Lowest level of a nonomino with repulsive, free and hard walls

· · A · ·
· B C · ·
D E F G H
· · I · ·

In the union of these 9 unit squares, a particle has the energy ∫|∇ψ|² + ∮αψ², so that ∂ψ/∂n + αψ = 0 on the boundary. Here α = ∞ (hard, ψ = 0) along the top of D and the bottom of GH; α = 0 (free, or Neumann) along the left of A and the top of A; and α = 3 on every other wall. Bound the lowest eigenvalue λ, in the continuum. Also bound s = ∫ψ² over the walls with α = 3, for the normalized ground state.

Bounds are rounded outwards (lower ones down, upper ones up). Gaps and the bounds on s come from the printed numbers.

Along a straight run of squares, the energy per unit probability is at least the lowest level of an interval with the same length and end coefficients.

direction | runs | length | α at the ends | level ≥
along x | A | 1 | 0, 3 | 1.421
along x | BC | 2 | 3, 3 | 1.421
along x | DEFGH | 5 | 3, 3 | 0.308
along x | I | 1 | 3, 3 | 3.906
along y | ACFI | 4 | 0, 3 | 0.131
along y | BE | 2 | 3, 3 | 1.421
along y | D, G, H | 1 | 3, ∞ | 6.030

No square's two runs are cheaper than F's, so slicing gives λ ≥ 0.439.

From above, try a piecewise bilinear ψ with these corner values:

 ·  · 20  7  ·  ·
 ·  1  9  6  ·  ·
 0  0  8  3  0  0
 0  1  2  0  0  0
 ·  ·  0  0  ·  ·

Summed over A to I, ∫|∇ψ|² = (700 + 390 + 124 + 4 + 208 + 204 + 36 + 0 + 16)/6 = 841/3 and ∫ψ² = (4294 + 924 + 1582 + 4 + 364 + 480 + 36 + 0 + 16)/36 = 1925/9. The integral of ψ² is 101 where α = 3. So λ ≤ 30/11 ≤ 2.728.

Hersch's method gives each shared edge its own number p, and adds p∫ψ² over that edge to the energy on one side and −p∫ψ² on the other, which changes nothing in total. Each square then separates into intervals with these Robin coefficients at their ends (α at walls), and λ is at least the lowest square's level. The table gives each interval's two coefficients and its ground state, with rounded constants and coordinates measured within the square, and adds up the exact levels, each rounded down.

square | x ends: ground state | y ends: ground state | level ≥
A | (0, 3): cos(1.19x) | (0.56, 0): cos(0.685(1−y)) | 1.421 + 0.469 = 1.890
B | (3, −0.73): sin(0.213x + 0.071) | (0.3, 3): sin(1.36(1−y) + 0.43) | 0.045 + 1.853 = 1.898
C | (0.73, 3): sin(1.54(1−x) + 0.47) | (0.28, −0.56): cosh(0.693y + 0.43) | 2.369 − 0.481 = 1.888
D | (3, −2.04): sinh(2.03x + 0.82) | (3, ∞): sin(2.46(1−y)) | −4.106 + 6.030 = 1.924
E | (2.04, −0.13): sin(0.989x + 0.45) | (3, −0.3): sin(0.958y + 0.31) | 0.977 + 0.918 = 1.895
F | (0.13, 2.03): sin(1.16(1−x) + 0.52) | (1.48, −0.28): sin(0.745y + 0.47) | 1.350 + 0.554 = 1.904
G | (−2.03, 2.04): sinh(2.03(1−x) + 3.0) | (∞, 3): sin(2.46y) | −4.121 + 6.030 = 1.909
H | (−2.04, 3): sinh(2.03(1−x) + 0.82) | (∞, 3): sin(2.46y) | −4.106 + 6.030 = 1.924
I | (3, 3): sin(1.98x + 0.58) | (3, −1.48): sinh(1.42y + 0.51) | 3.906 − 2.015 = 1.891

Hence λ ≥ 1.888, set by C. Subdividing tightens this. Each row below uses the optimal p on its grid for the lower bound, and Rayleigh–Ritz with piecewise biquadratic functions for the upper one. Graded parts grow as 1:3:5:… from both ends.

parts per side | numbers p | functions | lower | upper | gap/upper | time
1 | 9 | 47 | 1.893 | 2.090 | 9.4% | 9 ms
2 equal | 54 | 167 | 1.940 | 2.051 | 5.4% | 20 ms
4 graded | 252 | 623 | 1.987 | 2.027 | 2.0% | 40 ms
8 graded | 1080 | 2399 | 2.006 | 2.021 | 0.74% | 0.1 s
16 graded | 4464 | 9407 | 2.0130 | 2.0183 | 0.26% | 0.6 s

If α = 3 is changed to β, the old ground state shows that the new level is at most 2.0183 + (β − 3)s.

β | lower | upper | hence
1.5 | 1.4798 | 1.4880 | s ≤ 0.359
2.7 | 1.9287 | 1.9367 | s ≤ 0.299
3.3 | 2.0846 | 2.0927 | s ≥ 0.221
4.5 | 2.3172 | 2.3255 | s ≥ 0.199

The best biquadratic trial state has s = 0.259, with 66.1% along the right of AC, 17.8% along the top of B, 5.9% along the bottom of DE, 4.9% along the left of B and 5.3% along the other six.